Beyond T2 with three-electron density matrices: H₂SiAsH with Si–H1 at 1.8 Å, (8e, 7o)

The model geometry is planar Cs, with these bond lengths in Å: Si–As 2.17; Si–H1 1.49; Si–H2 1.49; As–H3 1.53. Angles: H1–Si–As 122°, H2–Si–As 127°, H3–As–Si 89°. Dihedral: H1–Si–As–H3 180°. From there Si–H1 is set to 1.8 Å, the pieces moving rigidly. H is the Coulomb Hamiltonian of 8 electrons in the 7 natural orbitals of a ¹A′ CASSCF/def2-SVP solution, with 21 inner orbitals (16 a′, 5 a″) kept full. This finite model is defined by its integrals in double precision, and its lower bounds say nothing about the continuum.

Orbitals (Cs labels; main atomic weights):
1 (a′): on As; As 4p 45%, As 4s 43%
2 (a′): σ(As–H3); As 4p 47%, H3 1s 43%
3 (a′): σ(Si–H1); H1 1s 52%, Si 3p 30%
4 (a″): π(Si–As); As 4p 59%, Si 3p 40%
5 (a″): π*(Si–As); Si 3p 58%, As 4p 40%
6 (a′): σ*(Si–H1); H1 1s 45%, Si 3p 30%
7 (a′): σ*(As–H3); As 4p 46%, H3 1s 43%

The determinant Φ with occupations |2222000⟩ lies at −2524.4441 hartree. E is H's lowest singlet eigenvalue, in millihartree (mEh) from there, and −E will be called the correlation energy. How much of the gap that the two-electron conditions leave do the four three-electron conditions close, and which of them matter?

Energy bounds are rounded outwards (lower ones down, upper ones up). The gaps and percentages that follow come from the printed numbers, except the last sentence's shares, which are rounded to add up to 100%.

⟨H⟩ is linear in the one- and two-electron density matrices (the moments), so its minimum under conditions that every state obeys is a lower bound, here certified in interval arithmetic. The minimizing moments are called the optimum. With annihilators a, occupations n = a†a and their total N, ⟨B†B⟩ ≥ 0 for any linear combination B of monomials aa (D), a†a† (Q) or a†a (G). For aaa (T1) or a†aa (T2), the three-electron terms cancel in ⟨B†B + BB†⟩ ≥ 0. The moments are spin-invariant, and obey the sum rules ⟨X(N − 8)⟩ = ⟨XS_z⟩ = 0 for X = 1 or a†a.

Full CI (260 ¹A′ functions) gives a state Ψ with the leading weights |2222000⟩ 0.908, |2220200⟩ 0.048, |2202020⟩ 0.019, |2022002⟩ 0.010, |0222200⟩ 0.0022, |1221101⟩ 0.0018. Ψ proves E ≤ −62.4488 and is numerically exact, so a lower bound's gap to that is its own slack. With two-electron moments alone:
conditions | E ≥ | gap | gap over −E | seconds
DQG | −68.63 | 6.1812 | 9.9% | 0.2
DQG+T1 | −64.072 | 1.6232 | 2.6% | 0.6
DQG+T1+T2 | −62.5336 | 0.0848 | 0.14% | 3.0

T1 and T2 each ask only that a sum of two squares be positive. With three-electron moments as further unknowns, each square can be held positive alone: ⟨B†B⟩ ≥ 0 for B of type aaa (D3) and a†a†a† (Q3), which add up to T1, and a†aa (E3) and a†a†a (F3), which add up to T2. The sum rules, now also with X = a†a†aa, tie the 56 electron triples to the 28 pairs. The unknowns grow from 365 to 3,903, and the new conditions are matrices of these sizes, by spatial symmetry.
operators | a′ | a″
D3, Q3, spin 1/2 | 60 | 52
D3, Q3, spin 3/2 | 15 | 20
E3, F3, spin 1/2 | 185 | 158
E3, F3, spin 3/2 | 75 | 72

Each line below adds some of them to DQG+T1+T2. An eigenvalue is the least value of a condition's mean square over B with coefficients of norm 1, and the last column has those below −10⁻⁵ of the conditions left out, at the optimum found. That optimum is uncertified. Its three-electron moments do not enter ⟨H⟩ and need not be unique, so one violated inequality can sometimes be mended at no cost, even where the whole condition cannot.
added | E ≥ | gap over −E | share of the DQG+T1+T2 gap closed | seconds | eigenvalues
D3 and Q3 | −62.5317 | 0.13% | 2.2% | 60 | E3 −0.0017, F3 −0.0017
E3 | −62.4987 | 0.080% | 41% | 63 | Q3 −0.00072, F3 −0.00094
F3 | −62.4767 | 0.045% | 67% | 81 | D3 −0.00019, Q3 −0.00001, E3 −0.00036
E3 and F3 | −62.4567 | 0.013% | 91% | 111 | –
all four | −62.4554 | 0.011% | 92% | 77 | –

With D3 and Q3, the optimum violates E3, for example on orbitals 2 [σ(As–H3)], 6 [σ*(Si–H1)] and 7 [σ*(As–H3)]. Take B₁ = a†₇↓a₆↑a₂↑ and B₂ = a†₂↓a₇↑a₆↑.
rounded mean of | Ψ | optimum
B₁†B₁ = n₂↑n₆↑(1−n₇↓) = n₂↑n₆↑ − n₂↑n₆↑n₇↓ | 0.02180 | 0.02175
B₂†B₂ = (1−n₂↓)n₆↑n₇↑ | 0.00034 | 0.00022
B₁†B₂ = n₆↑a†₂↑a†₂↓a₇↓a₇↑ | −0.00265 | −0.00269
In the last column the cross term's size exceeds the Cauchy–Schwarz limit √(0.02175×0.00022) = 0.00219. For B = B₁ + 6B₂, ⟨B†B⟩ = 0.02175 + 36×0.00022 − 12×0.00269 = −0.00261, against 0.00224 in Ψ. T2 lets this pass, because the optimum's ⟨BB†⟩ is about 33, which makes up for it. Imposing this 2×2 block alone gains next to nothing.

With E3, the optimum violates F3, for example on orbitals 1 [on As], 2 [σ(As–H3)], 3 [σ(Si–H1)] and 4 [π(Si–As)]. Take B₁ = a†₂↑a†₃↑a₄↓ and B₂ = a†₁↑a†₄↑a₂↓.
rounded mean of | Ψ | optimum
B₁†B₁ = (1−n₂↑)(1−n₃↑)n₄↓ = n₄↓ − n₂↑n₄↓ − n₃↑n₄↓ + n₂↑n₃↑n₄↓ | 0.00031 | 0.00024
B₂†B₂ = (1−n₁↑)n₂↓(1−n₄↑) | 0.00012 | 0.00014
B₁†B₂ = a†₄↓a₃↑a₂↑a†₁↑a†₄↑a₂↓ = −a†₁↑a†₄↑a†₄↓a₃↑a₂↓a₂↑ | 0.00000 | 0.00052
In the last column the cross term's size exceeds the Cauchy–Schwarz limit √(0.00024×0.00014) = 0.00018. For B = B₁ − B₂, ⟨B†B⟩ = 0.00024 + 0.00014 − 2×0.00052 = −0.00066, against 0.00043 in Ψ. T2 lets this pass, because the optimum's ⟨BB†⟩ is about 0.064, which makes up for it. Imposing this 2×2 block alone gains next to nothing.

The optima can be compared with Ψ. In this selection, n with no arrow counts both spins.
rounded mean of | Ψ | all four | DQG+T1+T2 | DQG
n₁ | 1.992 | 1.992 | 1.991 | 1.986
n₂ | 1.970 | 1.970 | 1.970 | 1.965
n₃ | 1.952 | 1.952 | 1.952 | 1.950
n₄ | 1.896 | 1.896 | 1.896 | 1.890
n₅ | 0.109 | 0.109 | 0.109 | 0.121
n₆ | 0.048 | 0.048 | 0.048 | 0.051
n₇ | 0.033 | 0.033 | 0.033 | 0.037
a†₅↑a†₅↓a₄↓a₄↑ | −0.216 | −0.216 | −0.216 | −0.214
a†₆↑a†₆↓a₃↓a₃↑ | −0.142 | −0.142 | −0.142 | −0.147
a†₇↑a†₇↓a₂↓a₂↑ | −0.106 | −0.106 | −0.106 | −0.107

So −62.4554 ≤ E ≤ −62.4488. The three-electron conditions divide the gap by about 0.0848/0.0066 = 13, for 26 times the run time. What is left is the sum of the certificate's squares in Ψ. In the one found, before rounding, F3 holds 56%, E3 holds 35% and Q3 holds 9%.